Density-matrix bounds for hydroxyacetylene (HCCOH) as C1–C2–O bends, (6e, 5o)

The model geometry is planar Cs, with these bond lengths in Å: C1–C2 1.21; C2–O 1.30; C1–H1 1.07; O–H2 0.98. Angles: C2–C1–H1 180°, C1–C2–O 180°, H2–O–C2 112°. From there the angle C1–C2–O is set to θ = 90°, 105°, 120°, 135°, 150°, 165° and 180°, the two arms turning rigidly in the molecular plane, so that the dihedral H2–O–C2–C1 is 0°. At each point H is the Coulomb Hamiltonian of 6 electrons in the 5 natural orbitals of a ¹A′ CASSCF/cc-pVDZ solution, with 8 inner orbitals (8 a′) kept full. This finite model is defined by its integrals in double precision, and its lower bounds say nothing about the continuum.

Orbitals at 165° (Cs labels; main atomic weights):
1 (a″): O 2pπ
2 (a″): π(C1–C2); C1 2p 56%, C2 2p 42%
3 (a′): in-plane π(C1–C2); C1 2p 49%, C2 2p 45%
4 (a′): in-plane π*(C1–C2); C1 2p 48%, C2 2p 42%
5 (a″): π*(C1–C2); C2 2p 51%, C1 2p 43%

E(θ) is H's lowest singlet eigenvalue, in millihartree (mEh) from −151.672 hartree. The correlation energy will mean its depth below the restricted Hartree–Fock solution of H that is reached from Φ, the closed-shell determinant of these orbitals with most weight in that state. How do the lower bounds hold up along this path, and do MP2 or coupled cluster fall below them?

Energy bounds are rounded outwards (lower ones down, upper ones up), and MP2, CCSD and CCSD(T) energies towards E. The bounds' gaps, and the percentages that follow, come from the printed numbers.

⟨H⟩ is linear in the one- and two-electron density matrices (the moments), so its minimum under conditions that every state obeys is a lower bound, here certified in interval arithmetic. The minimizing moments are called the optimum. With annihilators a, occupations n = a†a and their total N, ⟨B†B⟩ ≥ 0 for any linear combination B of monomials aa (D), a†a† (Q) or a†a (G). For aaa (T1) or a†aa (T2), the three-electron terms cancel in ⟨B†B + BB†⟩ ≥ 0. The moments are spin-invariant, and obey the sum rules ⟨X(N − 6)⟩ = ⟨XS_z⟩ = 0 for X = 1 or a†a.

Full CI gives the trial state Ψ (¹A′), which is numerically exact, so the gaps below are the lower bounds' own slack.
θ | natural occupations | weight of Φ | correlation energy | E ≤
90° | 2.00 1.95 1.94 0.06 0.05 | 0.95 | 50.3 | 129.305
105° | 2.00 1.93 1.86 0.13 0.07 | 0.90 | 78.7 | 50.639
120° | 2.00 1.94 1.87 0.13 0.06 | 0.91 | 83.6 | −5.744
135° | 2.00 1.94 1.90 0.10 0.06 | 0.92 | 80.5 | −40.398
150° | 2.00 1.94 1.92 0.08 0.06 | 0.93 | 75.6 | −60.524
165° | 2.00 1.94 1.93 0.07 0.06 | 0.94 | 70.9 | −70.551
180° | 2.00 1.95 1.94 0.06 0.06 | 0.94 | 67.9 | −73.266

Lower bounds, with each gap as a share of the correlation energy:
θ | DQ | DQG | DQG+T1 | DQG+T1+T2
90° | −30.2 (317%) | 126.31 (6.0%) | 128.487 (1.6%) | 129.192 (0.22%)
105° | −165 (274%) | 45.59 (6.4%) | 49.105 (1.9%) | 50.252 (0.49%)
120° | −218 (254%) | −10.07 (5.2%) | −7.438 (2.0%) | −6.267 (0.63%)
135° | −244 (253%) | −43.78 (4.2%) | −42.091 (2.1%) | −40.980 (0.72%)
150° | −253.0 (255%) | −63.24 (3.6%) | −62.119 (2.1%) | −61.115 (0.78%)
165° | −254.0 (259%) | −72.83 (3.2%) | −72.047 (2.1%) | −71.124 (0.81%)
180° | −254.0 (266%) | −75.33 (3.0%) | −74.772 (2.2%) | −73.832 (0.83%)
mean seconds | 0.02 | 0.04 | 0.05 | 0.2

Next is the DQG optimum, uncertified. An eigenvalue is the least value of a condition's mean square over B with coefficients of norm 1 (– if above −10⁻⁵).
θ | DQG gap | largest difference from Ψ's occupations | T1 eigenvalue | T2 eigenvalue | gap closed by T1
90° | 2.995 | 0.0095 | −0.0093 | −0.013 | 73%
105° | 5.049 | 0.011 | −0.013 | −0.019 | 70%
120° | 4.326 | 0.012 | −0.012 | −0.018 | 61%
135° | 3.382 | 0.0092 | −0.0071 | −0.011 | 50%
150° | 2.716 | 0.0069 | −0.0034 | −0.0057 | 41%
165° | 2.279 | 0.0054 | −0.0018 | −0.0033 | 34%
180° | 2.064 | 0.0047 | −0.0011 | −0.0023 | 27%

At 90°, Ψ has the leading weights |22200⟩ 0.946, |21111⟩ 0.021, |22002⟩ 0.014 (digits are occupations of that point's natural orbitals, in order). The DQG optimum violates T2, for example on orbitals 2 [π(C1–C2)], 3 [on C2], 4 [π*(C1–C2)] and 5 [nonbonding]. Take B₁ = a†₅↓a₄↑a₃↑ and B₂ = a†₃↓a₃↑a₂↑ (braces are anticommutators).
rounded mean of | Ψ | DQG
{B₁†, B₁} = n₃↑n₄↑(1−n₅↓) + (1−n₃↑)(1−n₄↑)n₅↓ = n₅↓ + n₃↑n₄↑ − n₃↑n₅↓ − n₄↑n₅↓ | 0.027 | 0.032
{B₂†, B₂} = n₂↑n₃↑(1−n₃↓) + (1−n₂↑)(1−n₃↑)n₃↓ | 0.005 | 0.001
{B₁†, B₂} = −[n₃↑ + (1−n₃↑)]a†₃↓a†₄↑a₅↓a₂↑ = −a†₃↓a†₄↑a₅↓a₂↑ | 0.011 | 0.015
In the last column the cross term's size exceeds the Cauchy–Schwarz limit √(0.032×0.001) = 0.006. For B = B₁ − 2B₂, ⟨B†B + BB†⟩ = 0.032 + 4×0.001 − 4×0.015 = −0.024, against 0.003 in Ψ. Alone, this 2×2 block, the better of two tried, gives E ≥ 126.94, closing 21% of the gap.

At 105°, where the DQG gap is largest in mEh, Ψ has the leading weights |22200⟩ 0.902, |22020⟩ 0.048, |21111⟩ 0.028. The DQG optimum violates T2, for example on orbitals 2 [π(C1–C2)], 3, 4 [mixed] and 5 [π*(C1–C2)]. Take B₁ = a†₄↓a₅↑a₃↑ and B₂ = a†₃↓a₃↑a₂↑.
rounded mean of | Ψ | DQG
{B₁†, B₁} = n₃↑(1−n₄↓)n₅↑ + (1−n₃↑)n₄↓(1−n₅↑) = n₄↓ − n₃↑n₄↓ + n₃↑n₅↑ − n₄↓n₅↑ | 0.063 | 0.070
{B₂†, B₂} = n₂↑n₃↑(1−n₃↓) + (1−n₂↑)(1−n₃↑)n₃↓ | 0.004 | −0.002
{B₁†, B₂} = −[n₃↑ + (1−n₃↑)]a†₃↓a†₅↑a₄↓a₂↑ = −a†₃↓a†₅↑a₄↓a₂↑ | 0.014 | 0.021
The last column's −0.002 for B₂ is already impossible, and the cross term makes it worse. For B = B₁ − 3B₂, ⟨B†B + BB†⟩ = 0.070 − 9×0.002 − 6×0.021 = −0.074, against 0.015 in Ψ. Alone, this 2×2 block gives E ≥ 47.26, closing 33% of the gap.

That optimum also violates T1, for example on orbitals 2 [π(C1–C2)], 3, 4 [mixed] and 5 [π*(C1–C2)]. Take B₁ = a₄↓a₄↑a₂↑ and B₂ = a₅↑a₄↑a₃↓.
rounded mean of | Ψ | DQG
{B₁†, B₁} = n₂↑n₄↑n₄↓ + (1−n₂↑)(1−n₄↑)(1−n₄↓) = 1 − n₂↑ − n₄↑ − n₄↓ + n₂↑n₄↑ + n₂↑n₄↓ + n₄↑n₄↓ | 0.062 | 0.070
{B₂†, B₂} = n₃↓n₄↑n₅↑ + (1−n₃↓)(1−n₄↑)(1−n₅↑) | 0.004 | −0.002
{B₁†, B₂} = [n₄↑ + (1−n₄↑)]a†₂↑a†₄↓a₅↑a₃↓ = a†₂↑a†₄↓a₅↑a₃↓ | −0.014 | −0.021
The last column's −0.002 for B₂ is already impossible, and the cross term makes it worse. For B = B₁ + 3B₂, ⟨B†B + BB†⟩ = 0.070 − 9×0.002 − 6×0.021 = −0.074, against 0.014 in Ψ. Alone, this 2×2 block gives E ≥ 47.23, closing 32% of the gap.

At 165°, Ψ has the leading weights |22200⟩ 0.941, |21111⟩ 0.021, |22020⟩ 0.020. The DQG optimum violates T2, for example on orbitals 2 [π(C1–C2)], 3 [in-plane π(C1–C2)] and 5 [π*(C1–C2)]. Take B₁ = a†₃↓a₃↑a₂↑ and B₂ = a†₅↓a₅↑a₂↑.
rounded mean of | Ψ | DQG
{B₁†, B₁} = n₂↑n₃↑(1−n₃↓) + (1−n₂↑)(1−n₃↑)n₃↓ = n₃↓ + n₂↑n₃↑ − n₂↑n₃↓ − n₃↑n₃↓ | 0.0054 | 0.0047
{B₂†, B₂} = n₂↑n₅↑(1−n₅↓) + (1−n₂↑)(1−n₅↑)n₅↓ | 0.0019 | 0.0022
{B₁†, B₂} = [n₂↑ + (1−n₂↑)]a†₃↑a†₅↓a₅↑a₃↓ = a†₃↑a†₅↓a₅↑a₃↓ | 0.0032 | 0.0043
In the last column the cross term's size exceeds the Cauchy–Schwarz limit √(0.0047×0.0022) = 0.0032. For B = B₁ − B₂, ⟨B†B + BB†⟩ = 0.0047 + 0.0022 − 2×0.0043 = −0.0017, against 0.0009 in Ψ. Alone, this 2×2 block gives E ≥ −72.79, closing 1.8% of the gap.

MP2, CCSD (iterated from the CISD amplitudes) and CCSD(T) are floating-point values for the same H, on the restricted Hartree–Fock solution that Φ relaxes to.
θ | HOMO–LUMO gap (hartree) | MP2 | CCSD | CCSD(T)
90° | 0.66 | 148.0 | 131.20 | 130.10
105° | 0.54 | 79.2 | 53.9 | 51.88
120° | 0.55 | 17.7 | −3.85 | −4.74
135° | 0.59 | −21.7 | −39.24 | −39.53
150° | 0.64 | −44.9 | −59.66 | −59.79
165° | 0.69 | −57.0 | −69.83 | −69.92
180° | 0.72 | −61.3 | −72.57 | −72.65
All the values shown lie above the upper bounds, and so above E.

One point's lower bound and another's upper bound enclose E(90°) − E(180°), which the trial energies put at 202.571.
conditions | at least | at most | width over that
DQG | 126.31 − (−73.266) = 199.576 | 129.305 − (−75.33) = 204.635 | 2.5%
DQG+T1 | 128.487 − (−73.266) = 201.753 | 129.305 − (−74.772) = 204.077 | 1.1%
DQG+T1+T2 | 129.192 − (−73.266) = 202.458 | 129.305 − (−73.832) = 203.137 | 0.34%
DQG proves that 180° is the lowest of these points in this orbital space, whereas DQ cannot rule out 105°, 120°, 135°, 150° or 165°.